Which operators carry a lower bound: one C–C π bond and one C–H σ bond of methyl vinyl ketone with its H6–C1–C2–C3 dihedral at 80°

Methyl vinyl ketone (C₄H₆O, SMILES C=CC(C)=O, with its heavy atoms numbered from the left), turned about its C1–C2 bond so that the dihedral H6–C1–C2–C3 is 80° (from 0°). Bond lengths in Å: C1–C2 1.33; C1–H7 1.08. We keep 4 electrons in 6 localized RHF/6-31G* orbitals, and freeze the other 34. Filled in the mean field: 1 = σ(C1–H7), 2 = π(C1–C2). Empty: 3 = π*(C1–C2), 4 = σ*(C1–H7), 5 = outer σ(C1–H7), 6 = outer π(C1–C2). Outer orbitals lie beyond the valence shells.

Let a_p and b_p remove an up and a down electron from orbital p, and E_pq = a_p†a_q + b_p†b_q. Then H = Σ h_pq E_pq + ½ Σ (pq|rs) (E_pq E_rs − δ_qr E_ps) is defined by these rounded integrals, with h_pq = h_qp and (pq|rs) = (qp|rs) = (rs|pq). Any others are set to zero. That can drop small repulsion integrals, apart from their mean field, which we add to h. With that and the rounding, this H is only a model of the active space. Energies are in millihartree.
h11 = −2085, h22 = −1473, h33 = −1397, h44 = −1168, h55 = −687, h66 = −621, h12 = −64, h13 = −18, h14 = −121, h15 = 206, h23 = −160, h24 = −21, h25 = −35, h26 = 189, h34 = 81, h35 = 58, h36 = 109, h45 = 71, h46 = 30, h56 = −7
(11|11) = 705, (11|22) = 337, (11|33) = 426, (11|44) = 647, (11|55) = 534, (11|66) = 383, (22|22) = 432, (22|33) = 438, (22|44) = 334, (22|55) = 323, (22|66) = 379, (33|33) = 502, (33|44) = 420, (33|55) = 381, (33|66) = 421, (44|44) = 647, (44|55) = 498, (44|66) = 378, (55|55) = 449, (55|66) = 348, (66|66) = 383
(12|12) = 13, (13|13) = 30, (14|14) = 158, (15|15) = 98, (16|16) = 13, (23|23) = 119, (24|24) = 10, (25|25) = 15, (26|26) = 51, (34|34) = 21, (35|35) = 17, (36|36) = 66, (45|45) = 43, (46|46) = 17, (56|56) = 18
(11|13) = 18, (11|14) = 9, (11|15) = −164, (11|23) = 104, (11|24) = 10, (11|25) = 13, (11|26) = −60, (11|35) = −21, (11|36) = −79, (11|46) = 15, (22|12) = 9, (22|14) = 60, (22|15) = −21, (22|23) = −30, (22|25) = 10, (22|26) = −69, (22|34) = 9, (22|35) = 18, (22|45) = 9, (33|12) = 8, (33|14) = 94, (33|15) = −47, (33|23) = 34, (33|25) = 13, (33|26) = −91, (33|34) = 8, (33|35) = 15, (33|36) = −46, (44|13) = 14, (44|14) = −12, (44|15) = −139, (44|23) = 98, (44|24) = 12, (44|25) = 16, (44|26) = −63, (44|35) = −12, (44|36) = −79, (44|46) = 16, (55|13) = 8, (55|14) = 16, (55|15) = −95, (55|23) = 68, (55|25) = 8, (55|26) = −43, (55|35) = −16, (55|36) = −46, (55|46) = 9, (66|14) = 70, (66|15) = −38, (66|23) = 31, (66|25) = 14, (66|26) = −61, (66|35) = 10, (66|36) = −35
(12|13) = 18, (12|24) = 9, (12|34) = 14, (12|46) = −12, (12|56) = 9, (13|15) = −17, (13|16) = −12, (13|24) = 13, (13|34) = 21, (13|46) = −18, (13|56) = 14, (14|23) = 34, (14|26) = −35, (14|36) = −41, (14|45) = −48, (14|56) = −18, (15|23) = −26, (15|26) = 19, (15|36) = 31, (15|56) = −8, (16|24) = −8, (16|34) = −12, (16|46) = 10, (23|24) = 8, (23|25) = 15, (23|35) = −11, (23|36) = −64, (23|45) = −11, (23|56) = −11, (24|34) = 12, (24|46) = −9, (25|35) = 8, (25|36) = −10, (26|36) = 15, (34|46) = −15, (34|56) = 8, (36|45) = 16, (36|56) = 8

E₀ is the lowest energy of this finite-basis H for 4 electrons with total spin 0. ⟨H⟩ is linear in the moments γ_pq = ⟨E_pq⟩ and Γ(pq|rs) = ⟨E_pq E_rs⟩ − δ_qr γ_ps, the spin-free one- and two-electron reduced density matrices (RDMs). As H is real, we can take the state to be real, with γ_pq = γ_qp and Γ(pq|rs) = Γ(rs|pq) = Γ(qp|sr). Minimizing ⟨H⟩ over all values of the moments that meet a chosen set of necessary conditions is a semidefinite program, and gives a lower bound (the variational 2-RDM method, or bootstrap).

Our operators are the excitations E_pq, the triplet excitations M_pq = √6 b_p†a_q, the singlet pairs S_pq = b_q a_p + b_p a_q, the triplet pairs T_pq = √6 a_q a_p, the hole pairs S† and T†, and c_p = √2 a_p and c†. The square roots only clear fractions. Averaging a state over all directions of its spin leaves γ and Γ unchanged, so we always do so, for trial states too. Then γ and Γ determine the averages of our operators' products. Normal ordering gives
⟨E_pq†E_rs⟩ = δ_pr γ_qs + Γ(qp|rs)
⟨M_pq†M_rs⟩ = 3δ_pr γ_qs − Γ(qp|rs) − 2Γ(qs|rp)
⟨T_pq†T_rs⟩ = Γ(pr|qs) − Γ(ps|qr)

The N-representability conditions that we impose are:
- Sum rules, two for the number of electrons and one for the total spin: Σ γ_pp = 4, Σ_r Γ(pq|rr) = 3γ_pq and Σ_r Γ(pr|rq) = 0.
- Box bounds: 0 ≤ γ_pp ≤ 2, 0 ≤ Γ(pp|qq) ≤ 4, and any other γ is within ±1 and Γ within ±2.
- ⟨A†A⟩ ≥ 0 for each single operator A above.
- The square O†O has ⟨O†O⟩ ≥ 0 for every real combination O of the operators in a chosen basis, so that their moment matrix ⟨A†B⟩ is positive semidefinite. It has a block for each type of operator, and the constant 1 counts as type E. Complete blocks give the P (S, T), Q (S†, T†) and G (E, M) conditions.

This H is small enough to diagonalize, so we do that first. To make a trial state, we take the main kets of the exact lowest state, and optimize and round their amplitudes. This trial state, which we don't normalize, gives an upper bound. In its kets, pq creates the singlet pair a_p†b_q† + a_q†b_p†, and pp creates a_p†b_p†.
ψ = 500|11 22⟩ − 113|11 33⟩ − 43|22 44⟩ + 20|11 23⟩ − 19|22 55⟩ + 11|12 34⟩ − 11|22 33⟩ − 10|11 66⟩ − 10|12 33⟩ + 10|33 44⟩ + 8|11 34⟩ − 7|11 26⟩ − 7|11 36⟩ + 6|14 26⟩ + 6|15 23⟩ − 5|15 26⟩ + 5|22 35⟩ + 5|33 55⟩ + 4|14 33⟩ + 4|22 34⟩ − 3|11 44⟩ − 3|14 23⟩ − 3|15 33⟩ + 3|22 36⟩ − 2|11 25⟩ − 2|11 35⟩ − 2|11 55⟩ − 2|12 44⟩ − 2|12 46⟩ − 2|14 36⟩ + 2|22 45⟩ − 2|22 66⟩ − 2|23 44⟩ + |15 36⟩
Its energy is U ≈ −4710.289, and its correlation energy, counted from its first ket, is 53. The orbitals hold 1.98, 1.89, 0.11, 0.02, 0.00 and 0.00 electrons. By the gap we mean U minus the lower bound, and by a gain or loss a rise or fall of the lower bound. We also use E₀ to judge our progress and decide when to stop.

We start with all 157 operators in the basis. The bound is then −4712.742, and the gap is 2.453. Adding the T1 and T2 conditions as well, ⟨O†O + OO†⟩ ≥ 0 for every cubic O, would leave 0.342. The question is which of our operators the bound needs, if we let the gap grow to a limit of about 9.1. Choices are made before rounding, and ties or very near ties are broken arbitrarily. Gains, losses and computed bounds follow from the rounded gaps, so a very small gain or loss shows as zero. Moments, matrix entries, weights and other diagnostics are each rounded from unrounded values, so they can disagree in the last digits, or show as zero when small. Numbers are computed in floating point unless they are called proved. Proved bounds are rounded outwards, and the windows between them come from the printed numbers, as do percentages. By the minimizer we mean the optimal moments, taken near their analytic centre if they aren't unique.

Leaving aside the smallest blocks:
block | operators | gap without it | gap with no other block
E | 37 | 38.6 | 53.1
M | 36 | 4.67 | 147.1
S | 21 | 7.59 | 3820
S† | 21 | 3.65 | 4551
T | 15 | 3.60 | 11225
T† | 15 | 2.453 | 11492

The dual solution is a certificate: it writes ⟨H⟩ as the bound plus nonnegative terms, such as weighted squares. A term's slack is its value in ψ, so the slacks add up to the gap and show where the bound, or ψ, falls short. In a tight certificate, an operator's square can therefore have a large weight only if the operator nearly annihilates ψ. A certificate's split into squares isn't unique, so squares that we quote in different places can come from different splits.

These are some of the certificate's main squares:
weight | operator | slack
242 | E14 − 0.75 E15 − 0.37 E26 + 0.16 E23 + … | 0.22
160 | E26 + 0.4 E36 − 0.29 E23 + 0.45 + … | 0.10
115 | E11 + 0.95 E44 + 0.79 E55 − 1.75 + … | 0.32
113 | M15 + 0.68 M14 − 0.28 M45 + 0.18 M11 + … | 0.10
77 | S11† + 0.13 S22† + 0.09 S23† + 0.09 S44† + … | 0.08
46 | M14 − 0.6 M26 − 0.18 M16 + 0.15 M23 + … | 0.07
43 | S26 + 0.78 S23 − 0.46 S33 − 0.43 S35 + … | 0.02
40 | M23 + 0.78 M26 + 0.51 M22 + 0.31 M66 + … | 0.09
Since E14 takes an electron from the nearly empty σ*(C1–H7), it nearly annihilates ψ, and its square averages to only 0.019 there.
Since E26 takes an electron from the nearly empty outer π(C1–C2), it nearly annihilates ψ, and its square averages to only 0.0041 there.
To see why S11† and S44† go together, note that S11†|22 44⟩ = S44†|11 22⟩. These kets have amplitudes −43 and 500 in ψ, so they cancel in S11† + 0.086 S44†. Its square averages to 0.0094 in ψ, against 0.038 for S11† alone.

We first remove the whole of blocks T†, c and c†, which leaves a gap of 2.453. We then try removing each operator in turn, and drop E66, M46, M55, M64, M65, S12†, S13†, S14†, S15†, S16†, S24†, S25†, S26†, S45†, S46†, S56† and T34, which add little. That leaves a gap of 2.491. From here we remove one operator at a time. Removing an operator is like adding an infinite ε to its diagonal entry in the moment matrix. As ε grows, the bound falls at the rate Z, the operator's diagonal entry in the certificate's Gram matrix. But Z shrinks as other operators take over, at first over the range r = −Z/(dZ/dε). So Zr is a rough guide to the loss. It is usually too low, and far too low if the others can't take over fully. One extra solve gives Z and r for every operator, from the interior-point solver's Hessian on the central path at a barrier weight of gap/200. The first time, we try every removal by solving again. After that we try the four with the least Zr, five at random, and those that lost least when last tried. We take the one that loses least, and the tables show it with a random sample of the others that we tried.

Next we remove these, with the gap after each: M56 → 2.502; E61 → 2.515; E64 → 2.532; M12 → 2.552; T45 → 2.571; E65 → 2.590; M61 → 2.618.

With 106 operators left, the gap is 2.618. We try 12 removals, and show 8.
operator | Z | r | Zr | loss
1 | 332 | 0.00031 | 0.10 | 0.173
E25 | 21 | 0.0022 | 0.046 | 0.119
M13 | 1.4 | 0.016 | 0.022 | 0.045
M16 | 12 | 0.0019 | 0.023 | 0.025
M45 | 24 | 0.0024 | 0.058 | 0.039
M53 | 0.16 | 0.16 | 0.026 | 0.031
S14 | 147 | 0.0034 | 0.50 | 40.4
S44 | 54 | 0.0074 | 0.40 | 28.6
We remove M16, which moves an electron from outer π(C1–C2) to σ(C1–H7) and flips its spin.
The new minimizer has Γ(23|23) = −0.433 (−0.426 in ψ; coefficient 119 in ⟨H⟩, counting every term with this moment) and Γ(16|32) = −0.0031 (−0.0001 in ψ; coefficient 0 in ⟨H⟩). For A = M16, B = M23, C = M32 and D = M41,
⟨A†A⟩ = 3γ66 − 2Γ(11|66) − Γ(16|61) = 0.0041
⟨A†B⟩ = −2Γ(12|36) − Γ(16|32) = 0.0072, ⟨B†B⟩ = 3γ33 − 2Γ(22|33) − Γ(23|32) = 0.3124
⟨A†C⟩ = −2Γ(13|26) − Γ(16|23) = −0.0084, ⟨B†C⟩ = −3Γ(23|23) = 1.299, ⟨C†C⟩ = 3γ22 − 2Γ(22|33) − Γ(23|32) = 5.636
⟨A†D⟩ = −3Γ(14|16) = −0.020, ⟨B†D⟩ = −2Γ(13|24) − Γ(14|23) = 0.17, ⟨C†D⟩ = −2Γ(12|34) − Γ(14|32) = 0.05, ⟨D†D⟩ = 3γ11 − 2Γ(11|44) − Γ(14|41) = 5.91
So O = A − 0.8B + 0.2C + 0.02D has ⟨O†O⟩ = −0.0046, against 0.0054 in ψ.

Next we remove these, with the gap after each: M53 → 2.668; E22 → 2.696; S36† → 2.731; M43 → 2.768; M36 → 2.793; M63 → 2.818; E56 → 2.856; E53 → 2.893; M52 → 2.931; M21 → 2.969; S26 → 3.00.

With 94 operators left, the gap is 3.00. We try 14 removals, and show 8.
operator | Z | r | Zr | loss
E52 | 0.047 | 1.1 | 0.052 | 0.08
M13 | 1.3 | 0.020 | 0.026 | 0.03
M25 | 4.5 | 0.0079 | 0.036 | 0.06
M45 | 20 | 0.0033 | 0.066 | 0.09
M62 | 0.046 | 2.6 | 0.12 | 0.18
S25 | 57 | 0.0035 | 0.20 | 0.19
S23† | 3.9 | 0.0085 | 0.033 | 0.16
T12 | 0.059 | 2.5 | 0.15 | 0.21
We remove M13, which moves an electron from π*(C1–C2) to σ(C1–H7) and flips its spin.
The new minimizer has Γ(12|33) = 0.029 (0.021 in ψ; coefficient 16 in ⟨H⟩) and Γ(23|23) = −0.434 (−0.426 in ψ; coefficient 119 in ⟨H⟩). For A = M23, B = M13, C = M32 and D = M41,
⟨A†A⟩ = 3γ33 − 2Γ(22|33) − Γ(23|32) = 0.3125
⟨A†B⟩ = −2Γ(12|33) − Γ(13|32) = −0.0476, ⟨B†B⟩ = 3γ33 − 2Γ(11|33) − Γ(13|31) = 0.030
⟨A†C⟩ = −3Γ(23|23) = 1.303, ⟨B†C⟩ = −3Γ(13|23) = −0.109, ⟨C†C⟩ = 3γ22 − 2Γ(22|33) − Γ(23|32) = 5.63
⟨A†D⟩ = −2Γ(13|24) − Γ(14|23) = 0.17, ⟨B†D⟩ = −3Γ(13|14) = −0.03, ⟨C†D⟩ = −2Γ(12|34) − Γ(14|32) = 0.05, ⟨D†D⟩ = 3γ11 − 2Γ(11|44) − Γ(14|41) = 5.91
So O = A + 0.6B − 0.22C − 0.02D has ⟨O†O⟩ = −0.0091, against 0.0052 in ψ.

With 93 operators left, the gap is 3.03. We try 11 removals, and show 9.
operator | Z | r | Zr | loss
E21 | 5.7 | 0.055 | 0.31 | 0.56
M11 | 16 | 0.0026 | 0.042 | 0.04
M24 | 3.0 | 0.015 | 0.045 | 0.06
M25 | 4.5 | 0.0080 | 0.036 | 0.08
M34 | 2.0 | 0.027 | 0.054 | 0.07
S45 | 86 | 0.0014 | 0.12 | 104.2
S66 | 79 | 0.0088 | 0.70 | 92.8
S23† | 4.1 | 0.0092 | 0.038 | 0.20
S34† | 0.040 | 1.2 | 0.048 | 0.06
We remove M11, which flips the spin in σ(C1–H7).

With 92 operators left, the gap is 3.07. We try 10 removals, and show 7.
operator | Z | r | Zr | loss
M24 | 3.2 | 0.015 | 0.048 | 0.07
M32 | 1.4 | 0.28 | 0.39 | 1.27
M35 | 4.4 | 0.0093 | 0.041 | 0.04
M54 | 2.6 | 0.021 | 0.055 | 0.07
S23 | 29 | 0.0060 | 0.17 | 1.82
S23† | 3.9 | 0.0094 | 0.037 | 0.22
S34† | 0.040 | 1.2 | 0.048 | 0.06
We remove M35, which moves an electron from outer σ(C1–H7) to π*(C1–C2) and flips its spin.

Next we remove these, with the gap after each: M34 → 3.14; M54 → 3.17; M45 → 3.19.

With 88 operators left, the gap is 3.19. We try 11 removals, and show 8.
operator | Z | r | Zr | loss
M24 | 3.3 | 0.015 | 0.050 | 0.06
M25 | 4.1 | 0.0091 | 0.037 | 0.10
M42 | 0.017 | 3.3 | 0.056 | 0.08
S34 | 34 | 0.0088 | 0.30 | 0.63
S35 | 47 | 0.0044 | 0.21 | 22.12
S11† | 64 | 0.019 | 1.2 | 1.56
S23† | 5.0 | 0.0094 | 0.047 | 0.21
T16 | 55 | 0.0065 | 0.36 | 2.42
We remove M24, which moves an electron from σ*(C1–H7) to π(C1–C2) and flips its spin.
The new minimizer has Γ(14|14) = −0.179 (−0.169 in ψ; coefficient 158 in ⟨H⟩) and Γ(12|44) = 0.0060 (0.0036 in ψ; coefficient 0 in ⟨H⟩). For A = M14, B = M24, C = M41 and D = M32,
⟨A†A⟩ = 3γ44 − 2Γ(11|44) − Γ(14|41) = 0.05551
⟨A†B⟩ = −2Γ(12|44) − Γ(14|42) = −0.01104, ⟨B†B⟩ = 3γ44 − 2Γ(22|44) − Γ(24|42) = 0.0204
⟨A†C⟩ = −3Γ(14|14) = 0.5370, ⟨B†C⟩ = −3Γ(14|24) = −0.0142, ⟨C†C⟩ = 3γ11 − 2Γ(11|44) − Γ(14|41) = 5.909
⟨A†D⟩ = −2Γ(13|24) − Γ(14|23) = 0.174, ⟨B†D⟩ = −3Γ(23|24) = −0.098, ⟨C†D⟩ = −2Γ(12|34) − Γ(14|32) = 0.05, ⟨D†D⟩ = 3γ22 − 2Γ(22|33) − Γ(23|32) = 5.63
So O = A + 0.4B − 0.09C − 0.02D has ⟨O†O⟩ = −0.00079, against 0.0012 in ψ.

With 87 operators left, the gap is 3.25. We try 12 removals, and show 7.
operator | Z | r | Zr | loss
M41 | 0.74 | 1.2 | 0.89 | 1.17
M62 | 0.041 | 2.7 | 0.11 | 0.17
S24 | 8.5 | 0.0092 | 0.078 | 0.15
S23† | 5.3 | 0.0091 | 0.048 | 0.21
S34† | 0.046 | 1.2 | 0.055 | 0.08
S35† | 0.055 | 1.2 | 0.066 | 0.09
S66† | 0.026 | 2.7 | 0.070 | 0.10
We remove S34†, which puts a singlet pair into π*(C1–C2) and σ*(C1–H7).

With 86 operators left, the gap is 3.33. We try 12 removals, and show 9.
operator | Z | r | Zr | loss
E12 | 36 | 0.016 | 0.58 | 1.01
E31 | 0.25 | 1.0 | 0.25 | 0.39
M42 | 0.017 | 3.6 | 0.061 | 0.09
M44 | 14 | 0.0087 | 0.12 | 0.21
S13 | 4.2 | 0.079 | 0.33 | 0.54
S56 | 134 | 0.0020 | 0.27 | 0.48
S35† | 0.052 | 1.2 | 0.062 | 0.08
S66† | 0.023 | 2.8 | 0.064 | 0.08
T25 | 28 | 0.0086 | 0.24 | 0.23
We remove S35†, which puts a singlet pair into π*(C1–C2) and outer σ(C1–H7).

Next we remove these, with the gap after each: S66† → 3.49; M42 → 3.58.

With 83 operators left, the gap is 3.58. We try 8 removals.
operator | Z | r | Zr | loss
E11 | 159 | 0.017 | 2.7 | 15.32
E52 | 0.066 | 1.2 | 0.079 | 0.12
M25 | 5.3 | 0.0094 | 0.050 | 0.14
M66 | 16 | 0.0042 | 0.067 | 0.13
S33 | 22 | 0.015 | 0.33 | 18.94
S22† | 6.9 | 0.0070 | 0.048 | 0.67
S23† | 3.8 | 0.010 | 0.038 | 0.17
T13 | 3.2 | 0.14 | 0.45 | 0.50
We remove E52, which moves an electron from π(C1–C2) to outer σ(C1–H7).
The new minimizer has Γ(25|25) = −0.05 (−0.01 in ψ; coefficient 15 in ⟨H⟩) and Γ(23|25) = −0.017 (−0.008 in ψ; coefficient 30 in ⟨H⟩). For A = E25, B = E23, C = E32 and D = E52,
⟨A†A⟩ = γ55 + Γ(25|52) = 0.00269
⟨A†B⟩ = γ35 + Γ(23|52) = −0.00034, ⟨B†B⟩ = γ33 + Γ(23|32) = 0.1150
⟨A†C⟩ = Γ(23|25) = −0.0172, ⟨B†C⟩ = Γ(23|23) = −0.4331, ⟨C†C⟩ = γ22 + Γ(23|32) = 1.888
⟨A†D⟩ = Γ(25|25) = −0.0494, ⟨B†D⟩ = Γ(23|25) = −0.0172, ⟨C†D⟩ = Γ(23|52) = −0.002, ⟨D†D⟩ = γ22 + Γ(25|52) = 1.88
So O = A + 0.3B + 0.08C + 0.03D has ⟨O†O⟩ = −0.00021, against 0.0025 in ψ.

Next we remove these, with the gap after each: M66 → 3.82; M44 → 3.92.

With 80 operators left, the gap is 3.92. We try 8 removals.
operator | Z | r | Zr | loss
E35 | 23 | 0.0034 | 0.078 | 32.1
M25 | 6.6 | 0.011 | 0.073 | 0.13
M26 | 7.7 | 0.0074 | 0.057 | 3.16
S24 | 13 | 0.010 | 0.13 | 0.27
S11† | 46 | 0.020 | 0.92 | 1.27
S23† | 5.9 | 0.010 | 0.059 | 0.14
T12 | 0.060 | 2.6 | 0.16 | 0.15
T16 | 58 | 0.0077 | 0.45 | 3.02
We remove M25, which moves an electron from outer σ(C1–H7) to π(C1–C2) and flips its spin. That makes S22 matter more: its loss rises from 3.63 to 19.67.
The new minimizer has Γ(14|14) = −0.181 (−0.169 in ψ; coefficient 158 in ⟨H⟩) and Γ(12|54) = −0.0025 (−0.0006 in ψ; coefficient 0 in ⟨H⟩). For A = M14, B = M25, C = M23 and D = M41,
⟨A†A⟩ = 3γ44 − 2Γ(11|44) − Γ(14|41) = 0.0562
⟨A†B⟩ = −2Γ(12|54) − Γ(14|52) = 0.0063, ⟨B†B⟩ = 3γ55 − 2Γ(22|55) − Γ(25|52) = 0.0122
⟨A†C⟩ = −2Γ(12|34) − Γ(14|32) = 0.0543, ⟨B†C⟩ = 3γ35 − 2Γ(22|35) − Γ(23|52) = 0.004, ⟨C†C⟩ = 3γ33 − 2Γ(22|33) − Γ(23|32) = 0.31
⟨A†D⟩ = −3Γ(14|14) = 0.544, ⟨B†D⟩ = −Γ(14|25) − 2Γ(15|24) = −0.013, ⟨C†D⟩ = −2Γ(13|24) − Γ(14|23) = 0.17, ⟨D†D⟩ = 3γ11 − 2Γ(11|44) − Γ(14|41) = 5.91
So O = A − 0.5B − 0.1C − 0.09D has ⟨O†O⟩ = −0.0026, against 0.0011 in ψ.

With 79 operators left, the gap is 4.05. We try 11 removals, and show 8.
operator | Z | r | Zr | loss
E14 | 292 | 0.0092 | 2.7 | 11.84
E35 | 21 | 0.0034 | 0.071 | 32.0
M62 | 0.035 | 3.1 | 0.11 | 0.15
S35 | 77 | 0.0057 | 0.44 | 33.9
S66 | 88 | 0.020 | 1.8 | 170.5
S23† | 7.2 | 0.011 | 0.079 | 0.17
S55† | 0.13 | 1.9 | 0.25 | 0.42
T12 | 0.062 | 2.6 | 0.16 | 0.16
We remove M62, which moves an electron from π(C1–C2) to outer π(C1–C2) and flips its spin.
The new minimizer has Γ(16|24) = 0.000 (−0.015 in ψ; coefficient −16 in ⟨H⟩) and Γ(14|14) = −0.181 (−0.169 in ψ; coefficient 158 in ⟨H⟩). For A = M26, B = M14, C = M41 and D = M62,
⟨A†A⟩ = 3γ66 − 2Γ(22|66) − Γ(26|62) = 0.0091
⟨A†B⟩ = −2Γ(12|64) − Γ(14|62) = −0.0009, ⟨B†B⟩ = 3γ44 − 2Γ(11|44) − Γ(14|41) = 0.0555
⟨A†C⟩ = −Γ(14|26) − 2Γ(16|24) = −0.0587, ⟨B†C⟩ = −3Γ(14|14) = 0.543, ⟨C†C⟩ = 3γ11 − 2Γ(11|44) − Γ(14|41) = 5.91
⟨A†D⟩ = −3Γ(26|26) = 0.158, ⟨B†D⟩ = −Γ(14|26) − 2Γ(16|24) = −0.059, ⟨C†D⟩ = −2Γ(12|64) − Γ(14|62) = 0.00, ⟨D†D⟩ = 3γ22 − 2Γ(22|66) − Γ(26|62) = 5.65
So O = A − 0.9B + 0.1C − 0.04D has ⟨O†O⟩ = −0.0026, against 0.0047 in ψ.

Next we remove these, with the gap after each: T12 → 4.32; T46 → 4.49.

With 76 operators left, the gap is 4.49. We try 12 removals, and show 8.
operator | Z | r | Zr | loss
E23 | 122 | 0.032 | 3.9 | 82.6
M23 | 14 | 0.0083 | 0.12 | 0.20
M33 | 5.7 | 0.020 | 0.11 | 0.27
S46 | 125 | 0.011 | 1.4 | 105.6
S11† | 49 | 0.020 | 1.0 | 1.35
S23† | 8.9 | 0.013 | 0.12 | 0.21
S44† | 0.45 | 1.1 | 0.50 | 0.59
T24 | 6.2 | 0.023 | 0.14 | 0.19
We remove T24, which takes a triplet pair from π(C1–C2) and σ*(C1–H7).
The new minimizer has Γ(22|34) = −0.010 (−0.005 in ψ; coefficient 18 in ⟨H⟩) and Γ(22|46) = −0.0029 (0.0003 in ψ; coefficient 0 in ⟨H⟩). For A = T23, B = T26, C = T16 and D = T24,
⟨A†A⟩ = Γ(22|33) − Γ(23|32) = 0.0065
⟨A†B⟩ = Γ(22|36) − Γ(23|62) = −0.0004, ⟨B†B⟩ = Γ(22|66) − Γ(26|62) = 0.001
⟨A†C⟩ = Γ(12|63) − Γ(13|62) = 0.0017, ⟨B†C⟩ = Γ(12|66) − Γ(16|62) = 0.0012, ⟨C†C⟩ = Γ(11|66) − Γ(16|61) = 0.008
⟨A†D⟩ = Γ(22|34) − Γ(23|42) = −0.0151, ⟨B†D⟩ = Γ(22|46) − Γ(24|62) = −0.0053, ⟨C†D⟩ = Γ(12|64) − Γ(14|62) = 0.0108, ⟨D†D⟩ = Γ(22|44) − Γ(24|42) = 0.043
So O = A + 0.9B − 0.8C + 0.6D has ⟨O†O⟩ = −0.011, against 0.0091 in ψ.

Next we remove S23†, which leaves a gap of 4.92.

With 74 operators left, the gap is 4.92. We try 19 removals, and show 8.
operator | Z | r | Zr | loss
E35 | 13 | 0.0044 | 0.057 | 32.1
E43 | 3.5 | 0.072 | 0.25 | 0.47
E45 | 69 | 0.0055 | 0.38 | 72.9
E55 | 93 | 0.010 | 0.93 | 1.71
M31 | 0.052 | 3.8 | 0.20 | 0.29
M33 | 8.1 | 0.017 | 0.14 | 0.26
S24 | 15 | 0.014 | 0.21 | 0.60
T36 | 35 | 0.0089 | 0.31 | 0.39
We remove M33, which flips the spin in π*(C1–C2). That makes the constant matter more: its loss rises from 24.71 to 35.0.

Next we remove M31, which leaves a gap of 5.39.

With 72 operators left, the gap is 5.39. We try 11 removals, and show 7.
operator | Z | r | Zr | loss
E35 | 14 | 0.0041 | 0.057 | 32.1
E43 | 3.6 | 0.074 | 0.27 | 0.48
M26 | 6.8 | 0.015 | 0.10 | 32.1
M51 | 0.11 | 1.6 | 0.18 | 0.29
S15 | 53 | 0.0028 | 0.15 | 72.3
S55† | 0.15 | 1.9 | 0.29 | 0.39
T35 | 12 | 0.013 | 0.16 | 44.2
We remove M51, which moves an electron from σ(C1–H7) to outer σ(C1–H7) and flips its spin.

Next we remove these, with the gap after each: M15 → 5.68; E42 → 6.03; T36 → 6.41.

With 68 operators left, the gap is 6.41. We try 13 removals, and show 7.
operator | Z | r | Zr | loss
E43 | 4.1 | 0.084 | 0.34 | 0.62
E44 | 119 | 0.020 | 2.4 | 11.68
E54 | 14 | 0.018 | 0.25 | 0.84
M26 | 5.8 | 0.014 | 0.081 | 32.0
S22† | 9.2 | 0.011 | 0.10 | 0.44
S55† | 0.19 | 2.1 | 0.40 | 0.60
T35 | 12 | 0.011 | 0.13 | 44.0
We remove S22†, which puts a singlet pair into π(C1–C2).

Next we remove these, with the gap after each: E43 → 7.45; S55† → 8.03.

With 65 operators left, the gap is 8.03. We try 12 removals, and show 8.
operator | Z | r | Zr | loss
E31 | 0.72 | 1.3 | 0.94 | 1.78
M26 | 4.5 | 0.014 | 0.063 | 32.0
S12 | 0.74 | 1.4 | 1.0 | 1.89
S24 | 26 | 0.024 | 0.62 | 1.24
S44† | 0.47 | 1.3 | 0.61 | 0.56
T25 | 40 | 0.017 | 0.68 | 1.02
T35 | 8.4 | 0.013 | 0.11 | 44.0
T56 | 17 | 0.0077 | 0.13 | 0.94
We remove S44†, which puts a singlet pair into σ*(C1–H7).

Next we remove these, with the gap after each: S11† → 8.59; S33† → 8.59.

Every removal that we try now would take the gap past our limit, so we stop. A check of all the removals shows that the cheapest, of T23, would raise it to 9.34. We end with these 62 operators, for which the bound is −4718.88 and the gap is 8.59:
Block E: all but E22, E42, E43, E52, E53, E56, E61, E64, E65 and E66
Block M: M14, M22, M23, M26, M32, M41
Block S: all but S26
Block T: all but T12, T24, T34, T36, T45 and T46

Losses don't add. Two operators that can stand in for each other lose more together than the sum, and two that need each other lose less. We try a random 40 of the 1237 pairs that share an orbital or a block. These are the three that lose most relative to the sum, the two that lose least, and three more at random:
A | B | without A | without B | without both
E11 | S12 | 151.0 | 1.93 | 438
E13 | S16 | 11.78 | 106.0 | 189.9
E24 | E62 | 75.7 | 3.74 | 79.5
E26 | E35 | 67.5 | 132.8 | 156.0
E44 | S34 | 18.31 | 2.38 | 300
M14 | M41 | 1.55 | 1.55 | 1.69
M26 | S12 | 32.1 | 1.93 | 65.4
M32 | S25 | 2.49 | 61.3 | 63.8

The sum-of-squares certificate for the conditions that we chose, rounded to rational numbers and verified in exact arithmetic, proves E₀ ≥ −4718.89. These are some of its main squares:
weight | operator | slack
412 | E14 − 0.15 E11 − 0.15 E36 + 0.29 + … | 0.5
402 | E15 − 0.32 E11 − 0.24 E44 + 0.65 + … | 0.6
216 | E11 + 0.84 E44 + 0.65 E55 − 2.02 + … | 1.0
85 | E23 + 0.47 E25 − 0.46 E36 + 0.28 E35 + … | 0.2
76 | M14 − 0.1 M41 + 0.09 M22 + 0.07 M23 + … | 0.2
28 | M23 + 0.54 M22 − 0.21 M32 + 0.18 M26 + … | 0.3
Note that M14|22 44⟩ = −M41|11 22⟩. These kets have amplitudes −43 and 500 in ψ, so they cancel in M14 − 0.086 M41. Its square averages to 0.0035 in ψ, against 0.047 for M14 alone.

With the trial state, we have proved −4718.89 ≤ E₀ ≤ −4710.28, a window of 8.61, or 16% of ψ's correlation energy. Our earlier diagonalization gave E₀ ≈ −4710.61, so the lower bound is off by 8.28 and the upper by 0.33.